13 repelling beads joined by 12 springs into a star with arms of 1, 2, 3, 3 and 3 springs

Classical beads a to m move in three dimensions. Each of the springs ab, bc, cd, de, df, dh, dk, fg, hi, ij, kl, lm has the energy r²/2, and each of the 78 pairs of beads adds 1/r², r being their distance. Springs can cross. Enclose the lowest energy E₀.

Bounds are rounded outwards (lower ones down, upper ones up), the best c down, and energies in other dimensions up. Unless stated otherwise, gaps come from the printed bounds, and shares of the gap are rounded so that they add up.

For any w > 0, 1/r² ≥ m(w) − wr²/2 with m = √(2w), and equality at w = 2/r⁴. Giving each pair a weight w leaves Σ m(w) plus a quadratic form in the positions, with the matrix Ω = L − L(w), where L is the springs' graph Laplacian and L(w) that of the weights. So Ω ⪰ 0 proves E₀ ≥ Σ m(w).

Equal weights. The degrees are 1, 2, 2, 5, 1, 2, 1, 2, 2, 1, 2, 2, 1, and det(λ − L) = λ(λ³ − 5λ² + 6λ − 1)²(λ⁶ − 14λ⁵ + 70λ⁴ − 160λ³ + 173λ² − 82λ + 13). Its lowest nonzero root, 0.1981, must cover the eigenvalue 13w of L(w), so w = 0.01523 (rounded down) and E₀ ≥ 13.61.

Paths. There are 12, 17, 19, 18, 9, 3 pairs at graph distances D = 1, 2, 3, 4, 5, 6. Try w = c/D⁴. By Cauchy–Schwarz a pair's r² is at most D times the sum of r² along a shortest path, so it loads each spring there by c/D³, shared equally among such paths. The loads, divided by c, are
cd dh dk: 1 + 5/8 + 8/27 + 9/64 + 5/125 + 2/216 = 2.1112
df: 1 + 5/8 + 7/27 + 6/64 + 3/125 = 2.002
de: 1 + 4/8 + 4/27 + 3/64 = 1.695
bc hi kl: 1 + 2/8 + 5/27 + 7/64 + 5/125 + 2/216 = 1.5938
fg: 1 + 1/8 + 4/27 + 3/64 + 3/125 = 1.344
ab ij lm: 1 + 1/8 + 1/27 + 4/64 + 3/125 + 2/216 = 1.2578
Loads up to 1 keep Ω ⪰ 0, so c ≈ 0.4737. The unrounded c gives m ≈ 0.9733, 0.2433, 0.1081, 0.0608, 0.0389, 0.0270 and E₀ ≥ 19.39. Testing Ω directly allows c = 0.6047, for 21.91.

Free weights. E is convex in the Gram matrix of the beads, so its minimum in 12 dimensions is easy to find, and its unrounded distances give the best w, here rounded down.
pairs | D | r | w | m | r in 3D
ab ij lm | 1 | 1.257 | 0.801 | 1.2657 | 1.26
bc hi kl | 1 | 1.356 | 0.592 | 1.0881 | 1.36
cd dh dk | 1 | 1.544 | 0.352 | 0.8390 | 1.56
de | 1 | 1.395 | 0.528 | 1.0276 | 1.40
df | 1 | 1.507 | 0.387 | 0.8798 | 1.51
fg | 1 | 1.284 | 0.735 | 1.2124 | 1.29
ac hj km | 2 | 2.612 | 0.0429 | 0.2929 | 2.61
bd di dl | 2 | 2.899 | 0.0283 | 0.2379 | 2.92
ce eh ek | 2 | 2.263 | 0.0762 | 0.3904 | 2.03
cf fh fk | 2 | 2.425 | 0.0578 | 0.3400 | 2.24
ch ck hk | 2 | 2.499 | 0.0513 | 0.3203 | 2.69
dg | 2 | 2.791 | 0.0329 | 0.2565 | 2.80
ef | 2 | 2.241 | 0.0793 | 0.3982 | 2.90
ad dj dm | 3 | 4.155 | 0.00671 | 0.1158 | 4.17
be ei el | 3 | 3.422 | 0.0145 | 0.1703 | 3.13
bf fi fl | 3 | 3.599 | 0.0119 | 0.1543 | 3.39
bh bk ci cl hl ik | 3 | 3.691 | 0.0107 | 0.1463 | 3.92
cg gh gk | 3 | 3.532 | 0.0128 | 0.1600 | 3.29
eg | 3 | 3.332 | 0.0162 | 0.1800 | 4.19
ae ej em | 4 | 4.590 | 0.0045 | 0.0949 | 4.28
af fj fm | 4 | 4.773 | 0.00385 | 0.0877 | 4.56
ah ak cj cm hm jk | 4 | 4.875 | 0.00354 | 0.0841 | 5.12
bg gi gl | 4 | 4.524 | 0.00477 | 0.0977 | 4.20
bi bl il | 4 | 4.717 | 0.00404 | 0.0899 | 5.03
ag gj gm | 5 | 5.580 | 0.00206 | 0.0642 | 5.23
ai al bj bm im jl | 5 | 5.793 | 0.00177 | 0.0595 | 6.15
aj am jm | 6 | 6.779 | 0.000946 | 0.0435 | 7.20
Ω has the diagonal 0.126, 0.515, 0.735, 2.891, 0.091, 0.578, 0.157, 0.735, 0.515, 0.126, 0.735, 0.515, 0.126, and exact elimination finds only the positive pivots 0.126, 0.201, 0.145, 0.526, 0.002, 0.382, 0.0008, 0.392, 0.221, 0.0005, 0.102, 0.005. So E₀ ≥ 23.25. Weights of 14 digits (0.02 s) give 23.26, and with the best of 150 descents in 3D,
23.26 ≤ E₀ ≤ 23.44.

Relative to the upper bound, the gap is 42% with equal weights, 17% with paths, 6.5% with the best c and 0.77% with free weights. The relaxed optimum spans 4 dimensions (numerically), with Σx² = 37.2, 37.2, 16.4, 3.36 along its principal axes. The trial has Σx² = 42.2, 42.2, 12.6. Of the gap, from unrounded values, 0.3% is the quadratic form Ω, and the tangents lose 99.7%, led by the rows of ef (32.5%), ce (17.3%) and eg (11.4%). The best energies found in 1D (53.26) and in 2D (24.05) obey the same bound.